Sturmian bounds for H₇⁶⁺ as a centred square bipyramid

Nucleus 1 (charge 1) is at (0,0,0); nuclei 2–5 (charge 1) are at height z = 0, 3 from the z axis, at azimuths 0°, 90°, 180° and 270°; nucleus 6 (charge 1) is at (0,0,3.6); nucleus 7 (charge 1) is at (0,0,−3.6). They are held fixed. An electron in ℝ³, at distances r₁, …, r₇ from them, has H = −½Δ − 1/r₁ − … − 1/r₇ in atomic units. We enclose its ground energy E.

Bounds are rounded outwards (lower ones down, upper ones up), and the ratios Mv/v up for E's lower bound and down for its upper one. Gaps and percentages of −E come from the printed bounds.

The point group D₄h makes the sites within {2–5} and {6,7} equivalent. The table gives the distances Rᵢⱼ, the potential of the other charges Zⱼ, and ⟨H⟩ (rounded up) in each nucleus's own 1s orbital. Distances, overlaps and matrices are shown rounded, but used unrounded.
site | to 1 | to 2 | to 3 | to 4 | to 5 | to 6 | to 7 | Σ Zⱼ/Rᵢⱼ | 1s energy
1 | 0 | 3 | 3 | 3 | 3 | 3.6 | 3.6 | 1.89 | −2.37
2 | 3 | 0 | 4.24 | 6 | 4.24 | 4.69 | 4.69 | 1.40 | −1.89
6 | 3.6 | 4.69 | 4.69 | 4.69 | 4.69 | 0 | 7.2 | 1.27 | −1.76
Site 1 gives E ≤ −2.37, and merging all 7 units of charge gives E ≥ −24.5.

In the inner product of −½Δ + k²/2, k/rᵢ = Σₙ Pᵢₙ/n, where Pᵢₙ projects on the n² Sturmians of shell n about site i (hydrogen orbitals, all with exponent k). So H ≥ −k²/2 exactly when K = Σ ZᵢPᵢₙ/n is at most k (Birman–Schwinger). Past shell N, replacing 1/n by 1/(N+1) raises K and gives a lower bound on E, while replacing it by 0 gives an upper bound. As Σₙ Pᵢₙ = 1, either leaves a finite matrix.

For N = 1, K ≤ 3.5 + ½Σ ZᵢPᵢ₁, and that sum's nonzero eigenvalues are those of Mᵢⱼ = S(Rᵢⱼ)Zⱼ, with the overlap S(R) = (1+kR)e^(−kR). For a positive v, the top one lies between the least and greatest (Mv)ᵢ/vᵢ (Collatz–Wielandt). At k = 4.1, S(3) = 6.1×10⁻⁵ and the rest are under 0.0005. With v = 1 the greatest ratio is 1.001. So K ≤ 3.5 + 1.001/2 ≤ 4.1, and E ≥ −8.405.
For the upper bound, K ≥ Σ ZᵢPᵢ₁. At k = 1.25, S(3) = 0.112, S(3.6) = 0.061, S(4.24) = 0.031, S(4.69) = 0.020, S(6) = 0.0047 and S(7.2) = 0.0012. Here are M, with its columns summed over equivalent sites, and a v:
M | 1 | 2–5 | 6,7 | v | Mv/v
1 | 1 | 0.447 | 0.122 | 3 | 1.338
2 | 0.112 | 1.067 | 0.039 | 2 | 1.254
6 | 0.061 | 0.078 | 1.001 | 1 | 1.341
So K reaches 1.254 ≥ 1.25, and E ≤ −0.78125.

More shells, with k tuned, give these bounds in interval arithmetic. Only functions invariant under D₄h are needed, as the ground state is positive.
N | functions | tail 7/(N+1) | lower | upper | gap/(−E) | time
1 | 3 | 7/2 | −8.01 | −0.81 | 301% | 20 ms
2 | 8 | 7/3 | −4.51 | −1.12 | 142% | 20 ms
3 | 17 | 7/4 | −3.16 | −1.52 | 69% | 20 ms
4 | 29 | 7/5 | −2.62 | −1.90 | 30% | 20 ms
6 | 72 | 1 | −2.430 | −2.334 | 4.0% | 20 ms
8 | 142 | 7/9 | −2.407 | −2.373 | 1.4% | 30 ms
12 | 395 | 7/13 | −2.3969 | −2.3872 | 0.41% | 0.2 s
16 | 844 | 7/17 | −2.3948 | −2.3905 | 0.18% | 0.8 s
20 | 1545 | 1/3 | −2.3940 | −2.3916 | 0.10% | 2.8 s
From N = 12 to 20 the gap falls like N^−2.7. The upper bound passes site 1's −2.37 by N = 8. An uncertified Ritz calculation in 301 Gaussians gives −2.3930.

A cut only misprices the weight beyond it. Here, uncertified, are the N = 20 trial state's weights ⟨Pᵢₙ⟩ in percent, the Gaussians' ⟨1/rᵢ⟩ = −∂E/∂Zᵢ, and the same derivative of the N = 2 lower bound.
site | n=1 | 2 | 3 | 4 | 5 | 6 | 7 | n>7 | ⟨1/rᵢ⟩ | at N=2
1 | 54.9 | 31.6 | 9.7 | 2.2 | 0.9 | 0.3 | 0.1 | 0.3 | 1.00 | 1.99
2 | 1.8 | 5.1 | 15.8 | 30.9 | 29.3 | 10.5 | 2.0 | 4.6 | 0.342 | 1.24
6 | 0.3 | 1.4 | 6.6 | 20.4 | 33.7 | 24.8 | 6.0 | 6.8 | 0.276 | 1.01
So ⟨−½Δ⟩ ≈ −2.393 + 1.00 + 4×0.342 + 2×0.276 ≈ 0.53. Cutting only some sites from 16 shells to 2 drops the lower bound from −2.395 to −3.329 for {2–5} (39% of −E), −2.840 for {6,7} (19%) and −2.404 for {1} (0.38%).

Taking one nucleus away, with the others fixed, releases its repulsion less the rise in E:
removed | N | new E | repulsion lost | net energy released
1 | 16 | [−1.7282, −1.7232] | [1.8888, 1.8889] | [1.2180, 1.2255]
2 | 11 | [−2.085, −2.073] | [1.3981, 1.3982] | [1.077, 1.092]
6 | 14 | [−2.1292, −2.1237] | [1.2702, 1.2703] | [0.9999, 1.0079]
Losing nucleus 1 provably releases most among these.